Freezing one spin at a time: a lower bound for an open sawtooth chain of 4 triangles in the Hubbard model

The nine sites have one orbital each, and the 12 bonds are 1–2–3–4–5, 1–6, 2–6, 2–7, 3–7, 3–8, 4–8, 4–9 and 5–9. The Hamiltonian is H = −t Σ hᵢⱼ + U Σ nᵢ↑nᵢ↓, where hᵢⱼ = Σσ (c†ᵢσ cⱼσ + h.c.) hops along a bond. Here t = 1 and U = 2, so energies are in units of t.

We bound E₀, the lowest energy of this finite lattice model with eight electrons, from below using only 9×9 matrices.

Bounds are rounded outwards (lower ones down, upper ones up), unless marked “about”. Gaps and percentages come from the printed numbers.

The one-electron levels are −2.9474, −2.1701, −1.1593, −0.3111, 1 (twice), 1.2859, 1.4812 and 1.8208, so eight free electrons close a shell below a gap of 1.3111. Minimizing the one-body part and the interaction separately gives about −13.18. From above, the best determinant found gives −9.5690 and a Lanczos vector of spin 0 over 15,876 determinants gives E₀ ≤ −10.1136, a correlation energy of 0.5446.

Every multiplet has a state with four electrons of each spin. Write H = H↑ + H↓, where H↑ has the up spins' one-body terms and half of the interaction. The down electrons don't move in H↑ (a Falicov–Kimball model), so its minimum is found by freezing them on four sites, raising those by 1, and filling the lowest four levels. H↓ has the same minimum. There are 126 patterns, in 35 symmetry classes, and all were bounded in interval arithmetic in <0.01 s. These are the lowest eight and the highest two. A bond is cut if just one of its ends holds a frozen electron.

frozen on | equivalent patterns | bonds cut | moving electrons there | energy ≥
{1, 2, 4, 5} | 4 | 8 | 1.14 | −5.2198
{1, 2, 3, 5} | 8 | 8 | 1.13 | −5.2114
{1, 2, 3, 4} | 4 | 8 | 1.19 | −5.1778
{1, 4, 5, 6} | 4 | 6 | 1.25 | −5.1476
{1, 3, 5, 6} | 4 | 8 | 1.23 | −5.1466
{1, 4, 5, 7} | 8 | 8 | 1.15 | −5.1270
{1, 3, 4, 6} | 2 | 8 | 1.29 | −5.1128
{1, 2, 5, 6} | 4 | 4 | 1.36 | −5.1015
{2, 4, 7, 8} | 1 | 8 | 1.67 | −4.7925
{2, 3, 7, 8} | 2 | 4 | 1.68 | −4.7633

With {1, 2, 4, 5} frozen, the filled levels are −2.562, −1.596, −0.879 and −0.183, and the next is 1.347. No pattern cuts more than its eight bonds. Before rounding, the filled levels add up to the table's first energy, so E₀ ≥ 2×(−5.2198) = −10.4396. That closes 89% of the distance from −13.18 to the upper bound and leaves 60% of the correlation energy.

Nothing yet makes the frozen and the moving electrons share one density, as the two spins do at Sᶻ = 0 in any multiplet. Adding Σ wᵢ(nᵢ↑ − nᵢ↓) to H↑ and subtracting it from H↓ leaves H unchanged, and keeps the halves mirror images. A moving electron now pays wᵢ and a frozen one −wᵢ. The table gives mean densities per spin and site for the pattern above, each rounded on its own, and tuned values of w, with w₁ = 0.

equivalent sites | frozen | moving | trial state | w
1, 5, 6, 9 | 1/2 | 0.42 | 0.43 | 0
2, 4 | 1 | 0.31 | 0.42 | 0.04
3 | 0 | 0.45 | 0.44 | 0.08
7, 8 | 0 | 0.63 | 0.51 | 0.14

lowest patterns now | bonds cut | filled levels' sum ≥ | Σw over the pattern | energy ≥
{1, 2, 3, 4} | 8 | −4.9385 | 0.16 | −5.0985
{1, 2, 3, 5} | 8 | −4.9752 | 0.12 | −5.0952
{1, 4, 5, 7} | 8 | −4.9132 | 0.18 | −5.0932
{1, 5, 7, 8} | 8 | −4.8091 | 0.28 | −5.0891
{1, 3, 4, 7} | 8 | −4.8283 | 0.26 | −5.0883
{1, 3, 5, 7} | 8 | −4.8651 | 0.22 | −5.0851

So E₀ ≥ 2×(−5.0985) = −10.1970, and the gap shrinks by 74%, to 15% of the correlation energy. For other U and electron numbers N the same steps give:

U | N | a lowest pattern at w = 0 | bonds cut | E₀ ≥ | with tuned w | E₀ ≤ (determinant)
−4 | 8 | {1, 5, 7, 8} | 8 | −23.202 | −22.798 | −21.053
0.5 | 8 | {1, 2, 4, 5} | 8 | −12.398 | −12.313 | −12.270
4 | 8 | {1, 2, 3, 5} | 8 | −8.551 | −8.331 | −6.472
8 | 8 | {1, 4, 5, 7} | 8 | −6.503 | −6.379 | −4.133
16 | 8 | {1, 5, 7, 8} | 8 | −5.179 | −4.917 | −2.910
2 | 2 | {1} | 2 | −5.830 | −5.675 | −5.594
2 | 4 | {7, 8} | 4 | −9.813 | −9.470 | −9.246
2 | 6 | {1, 7, 8} | 6 | −11.253 | −10.925 | −10.505
2 | 10 | {1, 2, 3, 4, 6} | 6 | −7.392 | −6.890 | −6.036
2 | 12 | {1, 2, 3, 4, 7, 8} | 4 | −2.816 | −1.905 | −1.333
2 | 14 | {1, 2, 3, 4, 5, 6, 7} | 4 | 3.538 | 4.081 | 4.413